Closed-walk bounds for the Γ-matrix Kitaev model on a bond-depleted checkerboard lattice, K = (3, 1, 2, 2)

Spins 3/2, each with five anticommuting Hermitian matrices Γ that square to 1, sit on an infinite checkerboard lattice with 1/3 of its bonds removed. Its 2D cell has eight sites (A1 to A4, B1 to B4), and B4(−1,0) is B4 shifted by (−1,0) cells. Each cell's 16 bonds form four symmetry classes:
class 1, K₁ = 3: A1–B4(−1,0), A2–B2(0,1), A3–B3(1,0), A4–B1(0,−1) (making dimers)
class 2, K₂ = 1: A1–A2, A1–A4, A2–A3, A3–A4 (making squares)
class 3, K₃ = 2: A1–B3, A2–B1, A3–B4, A4–B2 (making dimers)
class 4, K₄ = 2: A1–B1, A2–B4, A3–B2, A4–B3 (making dimers)
A site uses a different Γ for each of its bonds in H = Σ K ΓᵢΓⱼ. Bound the ground-state energy per site, e, without assuming a flux sector.

Bounds are rounded outwards (lower ones down, upper ones up). Gaps come from the printed bounds.

Kitaev's mapping turns H into free Majorana fermions with conserved bond signs uᵢⱼ = −uⱼᵢ = ±1. For the best signs, e = −⟨|ε|⟩/2, averaged over the eigenvalues ε of Mᵢⱼ = iKuᵢⱼ. Row sums show |ε| ≤ 9. The moments μₙ = ⟨εⁿ⟩ count closed walks, and odd loops cancel against their reverses. Let w₁, w₂, w₃, w₄, w₅ be the mean product of iu around these loops, from −1 (π flux) to 1:
w₁: A1–B3–A3(−1,0)–B4(−1,0), two squares a cell
w₂: A1–A2–A3–A4, one square a cell
w₃: A1–A4–B3–A3(−1,0)–A2(−1,0)–B4(−1,0), two hexagons a cell
w₄: A1–A4–A3–B4–A2–B1, four hexagons a cell
w₅: A1–A2–B4–A3–A4–B3, two hexagons a cell
With ΣK² = 19 at A1 and 17 at B1,
  μ₂ = 18
  μ₄ = 536 + 72w₁ + w₂
  μ₆ = 18678 + 4968w₁ + 108w₂ + 108w₃ + 96w₄ + 48w₅
  μ₈ = 706049 + 273456w₁ + 7904w₂ + 10656w₃ + 11520w₄ + 5760w₅ + 7424v
where −1 ≤ v ≤ 1 averages the 22 further loops a cell that 8 steps can trace.

Cauchy–Schwarz gives e ≥ −√μ₂/2 ≥ −2.1214. An even polynomial that touches t = |ε| from above at 3 and 6 uses more:
  32076 + 6075t² − 108t⁴ + t⁶ − 26244t = (t − 3)²(t − 6)²(99 + 18t + t²) ≥ 0.
Averaging gives 26244⟨|ε|⟩ ≤ 102216 − 2808w₁ + 108w₃ + 96w₄ + 48w₅, which is at most 105276, at w₁ = −1, w₃ = 1, w₄ = 1 and w₅ = 1. So e ≥ −8773/4374 > −2.0058.

For a trial sector, take u = 1 along each bond as listed, but −1 on A1–B4(−1,0), A4–B1(0,−1) and A4–B3, repeated in every cell. Then w₁ = −1, w₂ = −1, w₃ = 1, w₄ = 1 and w₅ = 1, and this sector has μ₄ = 463 and μ₆ = 13854. Hölder's inequality gives e ≤ −√(μ₂³/μ₄)/2 ≤ −1.7745, and polynomials under |ε| of degree 8, 12 and 60 give −1.9285, −1.9684 and −1.9865. An uncertified band sum is −1.9866.

Any even polynomial above |ε| on [0, 9] bounds e from below once every loop is given its worst flux. A linear program picks one of each degree, and Sturm's theorem checks it. The last two columns describe the uncertified optimum, and like the gap they use the loop relations.
degree | loop types | e ≥ | with loop relations | relative gap to −1.9865 | touches at t | w₁, w₂, w₃, w₄
2 | 0 | −2.1214 | −2.1214 | 6.8% | 4.2 | –
4 | 2 | −2.0721 | −2.0721 | 4.3% | 4.0, 9.0 | −1, −1
6 | 5 | −2.0041 | −2.0041 | 0.89% | 2.9, 5.7 | −1, 1, 1, 1
8 | 12 | −2.0000 | −1.9998 | 0.67% | 2.7, 5.6, 9.0 | −1, 1, 1, 1
10 | 36 | −1.9967 | −1.9906 | 0.21% | 2.3, 4.5, 6.0 | −1, −1, 1, 1
12 | 167 | −1.9967 | −1.9899 | 0.17% | 2.2, 4.4, 5.9, 9.0 | −1, −1, 1, 1
The 3118 loop relations at degree 12 are among the linear inequalities that follow when two loops' signs fix that of a third.

The best lower bound is the table's entry for degree 12 with loop relations, from a separate polynomial that isn't printed. So −1.9899 ≤ e ≤ −1.9865. At degree 12 with the loop relations, w₁ ≥ −0.94 would force e ≥ −1.9859, so over 97% of those squares have π flux. The 0.0034 between the bounds is too wide for this energy argument to fix the sign of w₂ or w₃. Only w₁, w₂ and w₃ were tested in this way.